Weighted clusters for a compass-type model on the pyrochlore lattice

Spins 1/2 with Pauli matrices σ = (X, Y, Z) sit on the infinite pyrochlore lattice (corner-sharing tetrahedra). Its 3D cell has four sites (A1 to A4), and A2(0,0,−1) is A2 shifted by (0,0,−1) cells. Each cell's twelve bonds are equivalent, with K = 1: x-bonds A1–A2, A1–A2(0,0,−1), A3–A4, A3–A4(−1,1,0); y-bonds A1–A3, A1–A3(1,0,0), A2–A4, A2–A4(0,1,1); z-bonds A1–A4, A1–A4(0,1,0), A2–A3, A2–A3(1,0,1).
H = Σ K σᵞᵢσᵞⱼ counts each bond once. Here γ is the bond's own axis. Bound the ground-state energy per site, e.

Bounds are rounded outwards (lower ones down, upper ones up), and a tiny safety margin can shift even round values. Gaps and percentages come from the printed numbers.

Let k be the mean of ⟨σᵞσᵞ⟩ over the bonds. Then e = 3k. A symmetry that permutes the bonds' axes permutes X, Y and Z with them, by a rotation that includes time reversal if the permutation is odd. A site's half of its bonds splits by axis into anticommuting sums, with norms (1, 1, 1) at A1. Their squares add, so e ≥ −√(1² + 1² + 1²) ≥ −1.7321.

Any state bounds e from above. These repeat a unit along the given cell vectors, perhaps with commuting or disjoint gates on top, so that interval arithmetic can evaluate them on the infinite lattice.
optimized unit | repeated by | e ≤
four unentangled spins | (1,0,0) (0,1,0) (0,0,1) | −1 + 10⁻⁶
four spins with 12 commuting gates exp(−iθSᶻSᶻ), one a bond, in local axes | (1,0,0) (0,1,0) (0,0,1) | −1.2311
one 16-site cluster | (1,1,1) (1,0,2) (1,−1,−1) | −1.1606
one 16-site cluster joined by four 4-site gates | (1,1,1) (1,0,2) (1,−1,−1) | −1.2496

For Anderson's cluster bound, spread one cell's total coupling, 12 for k, over the matching terms in a cluster, to make an operator W. Averaged over its symmetry copies, ⟨W⟩ = 4e in the ground state, so e ≥ λ/4 for its lowest eigenvalue λ. The weights can be tuned, and other terms added with weights that cancel over equivalent places, since neither changes that average. These are six of 41 clusters tried with tuned weights, each the best trade-off of bound and simplicity in its size range, except II, picked as a weaker contrast:
I, A1 with four of its six neighbours: A1, A2(0,0,−1), A3(1,0,0), A4(0,1,0), A2
II, a hexagon: A1, A2, A3(1,0,1), A1(1,0,1), A2(1,0,0), A3(1,0,0)
III, A1 with its six neighbours: A1, A2, A3, A4, A2(0,0,−1), A3(1,0,0), A4(0,1,0)
IV, A1 with its six neighbours and two further sites: A1, A2(0,0,−1), A3(1,0,0), A4(0,1,0), A2, A3, A4, A3(0,0,−1), A4(0,0,−1)
V, a bond with its eight neighbours: A1, A2, A3, A4, A1(0,0,1), A2(0,0,−1), A3(1,0,0), A4(0,1,0), A3(1,0,1), A4(0,1,1)
VI, A1 with its six neighbours and six further sites: A1, A2(0,0,−1), A3(1,0,0), A4(0,1,0), A2, A3, A4, A1(0,0,−1), A3(0,0,−1), A4(0,0,−1), A1(0,0,1), A3(1,0,1), A4(0,1,1)

The table has certified lower bounds on e, with the number of free weights in brackets. The gap is from a row's best bound to the best trial state's energy, relative to that energy's magnitude, 1.2496.
cluster | sites | bonds | equal weights | tuned weights | added pair terms | added four-site terms | gap | seconds
I | 5 | 7 | −1.6778 | −1.6408 (4) | −1.6408 (11) | −1.5736 (19) | 26% | <0.1
II | 6 | 6 | −2.0001 | none free | none free | none free | 60% | <0.1
III | 7 | 12 | −1.5054 | −1.4790 (1) | −1.4790 (2) | −1.4790 (3) | 18% | 0.1
IV | 9 | 15 | −1.5246 | −1.4655 (9) | −1.4560 (43) | not run | 17% | 0.9
V | 10 | 18 | −1.5051 | −1.4363 (6) | −1.4300 (25) | not run | 14% | 0.6
VI | 13 | 24 | −1.4719 | −1.4171 (7) | −1.4006 (42) | not run | 12% | 43
On VI, tuned weights close 25% of the gap from −1.4719 and added pair terms 7.4%. The 5 sites of I beat the 6 of II by 0.4265.

Number the sites of VI from 1 to 13. Each row's terms share its weight evenly.
for | terms | equal weight | mean in a ground state of that W | tuned weight
k | 1–2, 1–5 | 1 | −0.345 | 2.27
k | 1–3, 1–4, 1–6, 1–7 | 2 | −0.488 | 3.45
k | 2–3, 2–4, 5–6, 5–7 | 2 | −0.428 | 2.45
k | 2–8, 5–11 | 1 | −0.473 | 0.77
k | 2–9, 2–10, 5–12, 5–13 | 2 | −0.500 | 1.62
k | 3–4, 6–7 | 1 | −0.561 | 0.85
k | 8–9, 8–10, 11–12, 11–13 | 2 | −0.564 | 0.44
k | 9–10, 12–13 | 1 | −0.548 | 0.15
Equal weights let k be −0.564 on 8–9 but −0.345 on the equivalent 1–2. Tuning gives these two terms the weights 0.11 and 1.1, and both means become −0.472 in a mixture of the tuned W's lowest states. With these rounded weights, interval Cholesky factorization proves W ≥ −5.6683, so e ≥ −1.4171.

That optimum still tells apart operators that the lattice makes equivalent. Added terms equalize the set below, the best of up to four tried, using three of the 35 further free weights.
added terms | mean beforehand | weight
X₁X₁₁, X₁X₈ | 0.375 | −0.54
X₂X₅ | 0.372 | −0.58
Y₃Y₆, Z₄Z₇ | 0.482 | 0.49
Y₇Y₁₃, Y₄Y₁₀, Z₆Z₁₂, Z₃Z₉ | 0.493 | 0.63
The eight earlier weights are now 1.96, 3.75, 2.58, 0.47, 2.3, 0.33, 0.44, 0.17. With this rounding, W ≥ −5.6029, so e ≥ −1.4008, a gain of 0.0163. The table's −1.4006 comes from a separate certificate, with all 42 free weights tuned to seven decimals.

The best lower bound is the table's entry for VI with added pair terms, whose certificate isn't printed. So −1.4006 ≤ e ≤ −1.2496, which is 0.2496 to 0.4006 below the unentangled state's −1. Diagonalizing 16 sites with periods (1,1,1) (1,−1,1) (1,−1,−1) gives an uncertified −1.3671.